One electron on the bare nuclei of C₄H₄O₂ (SMILES Oc1ccoc1)

The 10 nuclei of C₄H₄O₂ are fixed by this idealized Z-matrix, in bohr and degrees:
O1
C2 O1 2.55
C3 C2 2.65 O1 129
C4 C3 2.6 C2 105 O1 180
O5 C4 2.55 C3 111 C2 0
C6 O5 2.55 C4 107 C3 0
H7 O1 1.85 C2 110 C3 0
H8 C3 2.05 C2 129 O1 0
H9 C4 2.05 C3 134 C2 180
H10 C6 2.05 C2 134 O1 0
One nonrelativistic electron in ℝ³ has H = −½Δ − Σ Zᵢ/rᵢ in atomic units. We enclose the deepest levels of this ion, C₄H₄O₂⁴³⁺.

Bounds are rounded outwards (lower ones down, upper ones up). Percentages come from the printed numbers.

Near a nucleus Z, the other 9 attract by Φ + U₁ + U₂ + …, where the multipole Uₗ has the angular mean square (Mₗrˡ)²/(2l+1), so M₁ is the field. Its 1s level should be near e = −Z²/2 − Φ. Distances are shown rounded, but all sums use them unrounded.
O1: Φ = 6/2.55 + 6/4.69 + 6/6.67 + 8/6.64 + 6/4.53 + 1/1.85 + 1/5.56 + 1/8.68 + 1/5.47 ≈ 8.078, so e ≈ −40.078. The fields, 0.92 from C2, 0.29 from H7, 0.29 from C6, 0.27 from C3 and 5 more, combine to M₁ = 1.71; M₂ = 0.478 and M₃ = 0.207.
C2: Φ = 8/2.55 + 6/2.65 + 6/4.17 + 8/4.20 + 6/2.59 + 1/3.63 + 1/4.25 + 1/6.20 + 1/4.28 ≈ 11.963, so e ≈ −29.963. The fields, 1.2 from O1, 0.89 from C6, 0.85 from C3, 0.45 from O5 and 5 more, combine to M₁ = 0.557; M₂ = 0.788 and M₃ = 0.322.
C3: Φ = 8/4.69 + 6/2.65 + 6/2.6 + 8/4.24 + 6/4.23 + 1/4.86 + 1/2.05 + 1/4.29 + 1/6.26 ≈ 10.667, so e ≈ −28.667. The fields, 0.89 from C4, 0.85 from C2, 0.44 from O5, 0.36 from O1 and 5 more, combine to M₁ = 1.70; M₂ = 0.533 and M₃ = 0.236.
C4: Φ = 8/6.67 + 6/4.17 + 6/2.6 + 8/2.55 + 6/4.10 + 1/7.26 + 1/4.15 + 1/2.05 + 1/5.998 ≈ 10.582, so e ≈ −28.582. The fields, 1.2 from O5, 0.89 from C3, 0.36 from C6, 0.35 from C2 and 5 more, combine to M₁ = 1.86; M₂ = 0.584 and M₃ = 0.291.
O5: Φ = 8/6.64 + 6/4.20 + 6/4.24 + 2×6/2.55 + 1/7.82 + 1/6.21 + 1/3.89 + 1/3.92 ≈ 9.553, so e ≈ −41.553. The fields, 0.92 from C4, 0.92 from C6, 0.34 from C2, 0.33 from C3 and 5 more, combine to M₁ = 1.96; M₂ = 0.482 and M₃ = 0.235.
C6: Φ = 8/4.53 + 6/2.59 + 6/4.23 + 6/4.10 + 8/2.55 + 1/6.04 + 1/6.23 + 1/5.98 + 1/2.05 ≈ 11.078, so e ≈ −29.078. The fields, 1.2 from O5, 0.89 from C2, 0.39 from O1, 0.36 from C4 and 5 more, combine to M₁ = 1.75; M₂ = 0.615 and M₃ = 0.297.

Cutting space into disjoint balls and their exterior, with Neumann conditions, lowers every level. For a nucleus alone in a ball of radius d, the slopes of hydrogen's regular s and p solutions at Zd give floors, in units of Z²: O (d = 0.7) has its first two levels above −0.503×64 and −0.181×64; C (d = 0.9) has its first two levels above −0.504×36 and −0.183×36; H (d = 0.6) has no level under −2.557. In C2's ball the others attract by at most Σ Z/(distance − 0.9) ≈ 8/1.65 + 6/1.75 + 6/3.27 + 8/3.30 + 6/1.69 + 1/2.73 + 1/3.35 + 1/5.30 + 1/3.38, which rounds up to 17.3. The exterior's potential is harmonic, so it is lowest on some ball's surface. For each ball, here are that attraction, the floors under its first two levels, and the floor under the potential on its surface.
ball | others | first | second | surface
O1 | 10.1 | −42.3 | −21.7 | −21.6
C2 | 17.3 | −35.5 | −23.9 | −24.0
C3 | 14.9 | −33.1 | −21.5 | −21.6
C4 | 15.1 | −33.3 | −21.7 | −21.8
O5 | 12.2 | −44.4 | −23.8 | −23.7
C6 | 15.8 | −34.0 | −22.4 | −22.5
H7 (the worst H) | 13.4 | −16.0 | – | −15.1
So at most 6 levels lie under ρ = −24, set by C2's surface, and the ground energy is at least −44.4, against −968 for the united atom.

With that count, Temple's lower bound lies about σ²/(−24 − e) under the energy of a trial function with variance σ². A plain 1s has σ² ≈ M₁²/Z² + 9M₂²/2Z⁴ + 45M₃²/Z⁶. The factor 1 + Σ Uₗ(1/(lZ²) + r/((l+1)Z)), over l ≤ L, cancels those multipoles and gains about 9M₁²/4Z⁴ + 15M₂²/2Z⁶ + 525M₃²/8Z⁸.
O1: σ² ≈ 1.71²/64 + 0.478²/910 + 0.207²/5825 ≈ 0.046, and with every remainder bounded it is at most 0.046, costing 0.046/16.1 = 0.0029. Polarizing gains 0.0016 + 6.5×10⁻⁶ + 1.7×10⁻⁷, and leaves σ² ≤ 0.00037, 3.2×10⁻⁵, 2.2×10⁻⁵ for L = 1, 2, 3.
C2: σ² ≈ 0.557²/36 + 0.788²/288 + 0.322²/1037 ≈ 0.011, and with every remainder bounded it is at most 0.012, costing 0.012/5.96 = 0.0020. Polarizing gains 0.00054 + 0.00010 + 4.1×10⁻⁶, and leaves σ² ≤ 0.0025, 0.00013, 2.0×10⁻⁵ for L = 1, 2, 3.
C3: σ² ≈ 1.70²/36 + 0.533²/288 + 0.236²/1037 ≈ 0.081, and with every remainder bounded it is at most 0.082, costing 0.082/4.67 = 0.018. Polarizing gains 0.0050 + 4.6×10⁻⁵ + 2.2×10⁻⁶, and leaves σ² ≤ 0.0016, 0.00029, 0.00023 for L = 1, 2, 3.
C4: σ² ≈ 1.86²/36 + 0.584²/288 + 0.291²/1037 ≈ 0.097, and with every remainder bounded it is at most 0.098, costing 0.098/4.58 = 0.021. Polarizing gains 0.0060 + 5.5×10⁻⁵ + 3.3×10⁻⁶, and leaves σ² ≤ 0.0020, 0.00043, 0.00033 for L = 1, 2, 3.
O5: σ² ≈ 1.96²/64 + 0.482²/910 + 0.235²/5825 ≈ 0.060, and with every remainder bounded it is at most 0.061, costing 0.061/17.6 = 0.0035. Polarizing gains 0.0021 + 6.6×10⁻⁶ + 2.2×10⁻⁷, and leaves σ² ≤ 0.00035, 4.6×10⁻⁵, 3.4×10⁻⁵ for L = 1, 2, 3.
C6: σ² ≈ 1.75²/36 + 0.615²/288 + 0.297²/1037 ≈ 0.086, and with every remainder bounded it is at most 0.088, costing 0.088/5.08 = 0.017. Polarizing gains 0.0053 + 6.1×10⁻⁵ + 3.4×10⁻⁶, and leaves σ² ≤ 0.0020, 0.00038, 0.00026 for L = 1, 2, 3.

Lehmann's method treats the 6 functions together: if (H−λ)(H−ρ) is negative on the span of m of them, m levels lie between λ and ρ. Terms between sites are bounded by Cauchy–Schwarz. This and Ritz's upper bounds take 0.8 s of interval arithmetic. The table has each level's enclosure without polarization, its widths before rounding as L grows, and the best enclosure.
level | near | L=0 | widths at L=1, 2, 3 | best | width/Φ
1 | O5 | [−41.5562, −41.5527] | 2×10⁻⁵, 2×10⁻⁶, 2×10⁻⁶ | [−41.554834, −41.554832] | 2×10⁻⁵%
2 | O1 | [−40.0805, −40.0775] | 2×10⁻⁵, 2×10⁻⁶, 1×10⁻⁶ | [−40.079182, −40.079180] | 2×10⁻⁵%
3 | C2 | [−29.9654, −29.9634] | 0.0004, 2×10⁻⁵, 5×10⁻⁶ | [−29.964137, −29.964131] | 5×10⁻⁵%
4 | C6 | [−29.096, −29.078] | 0.0004, 7×10⁻⁵, 5×10⁻⁵ | [−29.08367, −29.08361] | 0.0005%
5 | C3 | [−28.685, −28.667] | 0.0004, 7×10⁻⁵, 6×10⁻⁵ | [−28.67225, −28.67218] | 0.0007%
6 | C4 | [−28.604, −28.581] | 0.0004, 0.0001, 8×10⁻⁵ | [−28.58793, −28.58784] | 0.0009%

The O levels spread over at least 1.47, from O5 up to O1. The C levels spread over at least 1.37, from C2 up to C4. To more digits C4's e is in [−28.5817655, −28.5817654], so level 6 lies between 0.00607 and 0.00617 below it. The balls' −44.4 was 6.8% too low.